Counting the levels of a Coulomb potential with an exponential well

In the continuum in three dimensions, H = −½∇² + V(r) in atomic units, with V(r) = −1/r − 2e^(−r). For E = −0.006, −0.01 and −0.024, limit the number N(ℓ) of levels below E with angular momentum ℓ, and the total Σ(2ℓ + 1)N(ℓ).

Limits and their constants are rounded outwards to the digits shown (lower ones down, upper ones up), before being turned into whole counts; bounds on q may have an extra margin. The tables' limits and the percentages come from the printed numbers.

In t = ln r, N(ℓ) counts the levels of −d²/dt² − q below −λ², where λ = ℓ + ½ and q = r²(E − V)/0.5. At E = −0.006, q = 2r − 0.012r² + 4r²e^(−r), which peaks at r ≈ 83 and vanishes at 167. As q ≤ 83.34 ≤ 9.5², only ℓ ≤ 8 can count (Hardy). Each nodal interval needs its own share of ∫q₊^p dt, where q₊ = max(q, 0) (Bargmann for p = 1, otherwise Glaser–Martin–Grosse–Thirring):
∫q₊ dt ≈ 170.67, times 1/2, gives N ≤ 85.34/λ
∫q₊² dt ≈ 9296.7, times 3/16, gives N ≤ 1744/λ³
∫q₊⁴ dt ≈ 4.4095×10⁷, times 945/8192, gives N ≤ 5087000/λ⁷
∫√q₊ dt ≈ 29.807, times 2/π, gives N ≤ 18.98, as V is monotonic (Calogero–Cohn)
Solvable wells in t, with y ∝ r^b, give both limits. Morse's c + A(2y − y²) has ⌈(√A − √(λ² − c))/|b| − ½⌉ levels. A negative count means none. Interval arithmetic proves:
(a) Aimed at ℓ = 0, y = r/83 allows q ≥ 83(2y − y²), so N ≥ ⌈8.610 − λ⌉.
(b) Aimed at ℓ = 6, y = r/83 allows q ≤ 2.4 + 81(2y − y²), so N ≤ ⌈8.500 − √(λ² − 2.4)⌉ for λ² > 2.4.
(c) Aimed at ℓ = 0, y = (r/77)^(3/4) allows q ≤ 85(2y − y²), so N ≤ ⌈11.793 − 4λ/3⌉.
The table has the three integral limits that depend on λ, which are to be rounded down, and the lettered ones, which are to be rounded up. Then come the range that all the limits prove, Calogero and Cohn's included, and the true N from a validated node count.
ℓ | p=1 | p=2 | p=4 | (a) | (b) | (c) | proved | N
0 | 170.7 | 14000 | 652000000 | 8.11 | none | 11.13 | 9–12 | 9
1 | 56.9 | 517 | 298000 | 7.11 | none | 9.80 | 8–10 | 8
2 | 34.2 | 112 | 8340 | 6.11 | 6.54 | 8.46 | 7 | 7
3 | 24.4 | 40.7 | 791 | 5.11 | 5.37 | 7.13 | 6 | 6
4 | 18.97 | 19.2 | 137 | 4.11 | 4.28 | 5.80 | 5 | 5
5 | 15.6 | 10.5 | 33.5 | 3.11 | 3.23 | 4.46 | 4 | 4
6 | 13.2 | 6.36 | 10.4 | 2.11 | 2.19 | 3.13 | 3 | 3
7 | 11.4 | 4.14 | 3.82 | 1.11 | 1.17 | 1.80 | 2 | 2
8 | 10.1 | 2.84 | 1.59 | 0.11 | 0.15 | 0.46 | 1 | 1
The total, 285, is bracketed by 9 + 24 + 35 + 42 + 45 + 44 + 39 + 30 + 17 = 285 and 12 + 30 + 35 + 42 + 45 + 44 + 39 + 30 + 17 = 294. For ℓ ≤ 8, Bargmann alone allows 1507, and all the integrals 700. Numerically, as λ rises from ½, N drops at λ ≈ 1.06, 1.97, 2.73, 3.64, 4.63, 5.63, 6.63, 7.63 and 8.63. These have Σλ ≈ 42.55 and Σλ³ ≈ 1733, which are 50% and 99% of their Lieb–Thirring limits, 85.34 and 1744.

At E = −0.01, q = 2r − 0.02r² + 4r²e^(−r), which peaks at r ≈ 50 and vanishes at 100. As q ≤ 50.01 ≤ 7.5², only ℓ ≤ 6 can count. The integrals are about 104.00, 3370.4, 5717800 and 23.345, so N ≤ 52.01/λ, 632.0/λ³, 659600/λ⁷ and 14.87.
(a) Aimed at ℓ = 0, y = r/50 allows q ≥ 50(2y − y²), so N ≥ ⌈6.571 − λ⌉.
(b) Aimed at ℓ = 4, y = r/50 allows q ≤ 2.33 + 48(2y − y²), so N ≤ ⌈6.429 − √(λ² − 2.33)⌉ for λ² > 2.33.
(c) Aimed at ℓ = 0, y = (r/50)^(3/4) allows q ≤ 0.01 + 50(2y − y²), so N ≤ ⌈8.929 − 4√(λ² − 0.01)/3⌉.
ℓ | p=1 | p=2 | p=4 | (a) | (b) | (c) | proved | N
0 | 104.1 | 5060 | 84500000 | 6.07 | none | 8.28 | 7–9 | 7
1 | 34.7 | 188 | 38700 | 5.07 | none | 6.94 | 6–7 | 6
2 | 20.9 | 40.5 | 1090 | 4.07 | 4.45 | 5.60 | 5 | 5
3 | 14.9 | 14.8 | 103 | 3.07 | 3.28 | 4.27 | 4 | 4
4 | 11.6 | 6.94 | 17.7 | 2.07 | 2.20 | 2.94 | 3 | 3
5 | 9.46 | 3.80 | 4.34 | 1.07 | 1.15 | 1.60 | 2 | 2
6 | 8.01 | 2.31 | 1.35 | 0.07 | 0.12 | 0.27 | 1 | 1
The total, 140, is bracketed by 7 + 18 + 25 + 28 + 27 + 22 + 13 = 140 and 9 + 21 + 25 + 28 + 27 + 22 + 13 = 145.

At E = −0.024, q = 2r − 0.048r² + 4r²e^(−r), which peaks at r ≈ 21 and vanishes at 41.7. As q ≤ 20.84 ≤ 5.5², only ℓ ≤ 4 can count. The integrals are about 45.667, 614.40, 175150 and 15.481, so N ≤ 22.84/λ, 115.2/λ³, 20210/λ⁷ and 9.86.
(a) Aimed at ℓ = 3, y = r/21 allows q ≥ −1.21 + 22(2y − y²), so N ≥ ⌈4.190 − √(λ² + 1.21)⌉.
(b) Aimed at ℓ = 0, y = r/19 allows q ≥ 19(2y − y²), so N ≥ ⌈3.858 − λ⌉.
(c) Aimed at ℓ = 3, y = r/21 allows q ≤ 2.85 + 18(2y − y²), so N ≤ ⌈3.743 − √(λ² − 2.85)⌉ for λ² > 2.85.
(d) Aimed at ℓ = 0, y = (r/21)^(3/4) allows q ≤ 21(2y − y²), so N ≤ ⌈5.611 − 4λ/3⌉.
ℓ | p=1 | p=2 | p=4 | (a) | (b) | (c) | (d) | proved | N
0 | 45.7 | 922 | 2590000 | 2.98 | 3.35 | none | 4.95 | 4–5 | 4
1 | 15.3 | 34.2 | 1190 | 2.32 | 2.35 | none | 3.62 | 3–4 | 3
2 | 9.14 | 7.38 | 33.2 | 1.45 | 1.35 | 1.90 | 2.28 | 2 | 2
3 | 6.53 | 2.69 | 3.15 | 0.52 | 0.35 | 0.68 | 0.95 | 1 | 1
4 | 5.08 | 1.27 | 0.55 | −0.45 | −0.65 | −0.42 | −0.38 | 0 | 0
The total, 30, is bracketed by 4 + 9 + 10 + 7 = 30 and 5 + 12 + 10 + 7 = 34.

Where the rounded working above lands on a short decimal, the bound is taken one unit further out, to allow for the digits not shown.